An angle-dependent inverse-square term in three dimensions

(a) In polar coordinates in three dimensions, let K = −∇² + 4r² + V(θ)/r² with V = 2 cos²θ + (1/2) cos³θ (ħ²/2m = 1). Decide whether K is bounded below, and if so enclose its lowest energy E₀.
(b) As in (a), with V = 2 cos²θ + 2 cos³θ.
(c) As in (a), with V = 2 cos²θ + 4 cos³θ.

Bounds are rounded outwards (lower ones down, upper ones up). Gaps and percentages come from the rounded numbers as printed.

(a) Let Λ be the lowest level of the angular operator H = L² + V. The radial problem has Λ/r², so by Hardy's inequality K is bounded below if Λ > −1/4, and not if Λ < −1/4. The ground state of H has no node, so work among functions of θ alone. The angular Laplacian is Δψ = ψ″ + ψ′ cot θ, with weight sin θ. With c = cos θ ∈ [−1, 1], V = c³/2 + 2c².

For real W(θ), integrating ‖ψ′ + Wψ‖² by parts gives H = A†A + U, with A = d/dθ + W and U = V + div W − W², where div W = W′ + W cot θ. As A†A ≥ 0, Λ ≥ inf U, and a number lies under U if the difference can be written with no negative term. With W = (kc² + bc + a) sin θ, U = k²c⁶ + 2bkc⁵ + (2ak + b² − k²)c⁴ + (2ab − 2bk + 4k + 1/2)c³ + (a² − 2ak − b² + 3b + 2)c² + (−2ab + 2a − 2k)c − a² − b, and inf U is largest near a = −0.0743, b = −0.603 and k = −0.117. For W = (−c²/8 − 3c/5 − 3/40) sin θ,
  div W = −c³/2 − 9c²/5 + c/10 + 3/5 and W² = −c⁶/64 − 3c⁵/20 − 581c⁴/1600 + 3c³/50 + 597c²/1600 + 9c/100 + 9/1600
  U = c⁶/64 + 3c⁵/20 + 581c⁴/1600 − 3c³/50 − 277c²/1600 + c/100 + 951/1600
  U − 57/100 = (c + 1/2)²[(c − 1/2)²[(c + 1)(c/64 + 43/320) + 1563/7040] + (4/275)(c + 1/64)²] + (13c/25600 + 43/20480) ≥ 0
so Λ ≥ 57/100 = 0.57.

Take ψ = 1 − c/10 − 3c²/10, so that ψ′ = (3c/5 + 1/10) sin θ. Averaging over the normalized measure, ⟨cⁿ⁺²⟩/⟨cⁿ⟩ = (n + 1)/(n + 3) and odd moments vanish, so ⟨c²⟩ = 1/3, ⟨c⁴⟩ = 1/5 and ⟨c⁶⟩ = 1/7. Then
  norm = ⟨9c⁴/100 + 3c³/50 − 59c²/100 − c/5 + 1⟩ = 9/500 − 59/300 + 1 = 308/375
  kinetic = ⟨−9c⁴/25 − 3c³/25 + 7c²/20 + 3c/25 + 1/100⟩ = −9/125 + 7/60 + 1/100 = 41/750
  potential = ⟨9c⁷/200 + 21c⁶/100 − 7c⁵/40 − 32c⁴/25 + c³/10 + 2c²⟩ = 3/100 − 32/125 + 2/3 = 661/1500
and Λ ≤ (41/750 + 661/1500)/(308/375) = 743/1232 < 0.6031.

So K is bounded below. Its Friedrichs extension has E₀ = 4(1 + √(Λ + 1/4)), which increases with Λ: E₀ ≥ 4(1 + √(41/50)) = 4 + 2√82/5 > 7.6221 and E₀ ≤ 4(1 + √(1051/1232)) = 4 + √80927/77 < 7.6946.

So 7.6221 ≤ E₀ ≤ 7.6946, a gap of 0.94% of E₀ itself. Numerically (uncertified) E₀ ≈ 7.69283. On the same scale the lower bound misses it by 0.92%, and the upper by 0.023%.

(b) With c = cos θ ∈ [−1, 1], V = 2c³ + 2c².

With W = (bc² + ac) sin θ, U = b²c⁶ + 2abc⁵ + (a² − b²)c⁴ + (−2ab + 4b + 2)c³ + (−a² + 3a + 2)c² − 2bc − a, and inf U is largest near a = −0.251 and b = −0.323. For W = (−c²/3 − c/6) sin θ,
  div W = −4c³/3 − c²/2 + 2c/3 + 1/6 and W² = −c⁶/9 − c⁵/9 + c⁴/12 + c³/9 + c²/36
  U = c⁶/9 + c⁵/9 − c⁴/12 + 5c³/9 + 53c²/36 + 2c/3 + 1/6
  U − 1/16 = (1/9)c⁴(c + 1/2)² + (c + 1/3)²[(c + 1)(20/27 − c/9) + 61/324] + (11/81)(c − 1/12)² ≥ 0
so Λ ≥ 1/16 > 0.06.

Take ψ = 1 − c/2, so that ψ′ = (1/2) sin θ. Averaging over the normalized measure, ⟨cⁿ⁺²⟩/⟨cⁿ⟩ = (n + 1)/(n + 3) and odd moments vanish, so ⟨c²⟩ = 1/3 and ⟨c⁴⟩ = 1/5. Then
  norm = ⟨c²/4 − c + 1⟩ = 1/12 + 1 = 13/12
  kinetic = ⟨−c²/4 + 1/4⟩ = −1/12 + 1/4 = 1/6
  potential = ⟨c⁵/2 − 3c⁴/2 + 2c²⟩ = −3/10 + 2/3 = 11/30
and Λ ≤ (1/6 + 11/30)/(13/12) = 32/65 < 0.50.

So K is bounded below. Its Friedrichs extension has E₀ = 4(1 + √(Λ + 1/4)), which increases with Λ: E₀ ≥ 4(1 + √(5/16)) = 4 + √5 > 6.23 and E₀ ≤ 4(1 + √(193/260)) = 4 + 2√12545/65 < 7.45.

So 6.23 ≤ E₀ ≤ 7.45, a gap of 17% of E₀ itself. Numerically (uncertified) E₀ ≈ 7.387. On the same scale the lower bound misses it by 16%, and the upper by 0.85%.

(c) With c = cos θ ∈ [−1, 1], V = 4c³ + 2c².

With W = (bc² + a) sin θ, U = b²c⁶ + (2ab − b²)c⁴ + (4b + 4)c³ + (a² − 2ab + 2)c² + (2a − 2b)c − a², and inf U is largest near a = −0.353 and b = −0.569. For W = (−5c²/8 − 3/8) sin θ,
  div W = c/2 − 5c³/2 and W² = −25c⁶/64 − 5c⁴/64 + 21c²/64 + 9/64
  U = 25c⁶/64 + 5c⁴/64 + 3c³/2 + 107c²/64 + c/2 − 9/64
  U + 1/5 = (c + 1/5)²[(c + 2/3)²[(25/64)(c − 13/15)² + 323/576] + (2671c/4320 + 6089/8640)] + (c/125 + 2/125) ≥ 0
so Λ ≥ −1/5 = −0.2.

Take ψ = 1 − 2c/3, so that ψ′ = (2/3) sin θ. Averaging over the normalized measure, ⟨cⁿ⁺²⟩/⟨cⁿ⟩ = (n + 1)/(n + 3) and odd moments vanish, so ⟨c²⟩ = 1/3 and ⟨c⁴⟩ = 1/5. Then
  norm = ⟨4c²/9 − 4c/3 + 1⟩ = 4/27 + 1 = 31/27
  kinetic = ⟨−4c²/9 + 4/9⟩ = −4/27 + 4/9 = 8/27
  potential = ⟨16c⁵/9 − 40c⁴/9 + 4c³/3 + 2c²⟩ = −8/9 + 2/3 = −2/9
and Λ ≤ (8/27 − 2/9)/(31/27) = 2/31 < 0.07.

So K is bounded below. Its Friedrichs extension has E₀ = 4(1 + √(Λ + 1/4)), which increases with Λ: E₀ ≥ 4(1 + √(1/20)) = 4 + 2√5/5 > 4.89 and E₀ ≤ 4(1 + √(39/124)) = 4 + 2√1209/31 < 6.25.

So 4.89 ≤ E₀ ≤ 6.25, a gap of 22% of E₀ itself. Numerically (uncertified) E₀ ≈ 6.144. On the same scale the lower bound misses it by 20%, and the upper by 1.7%.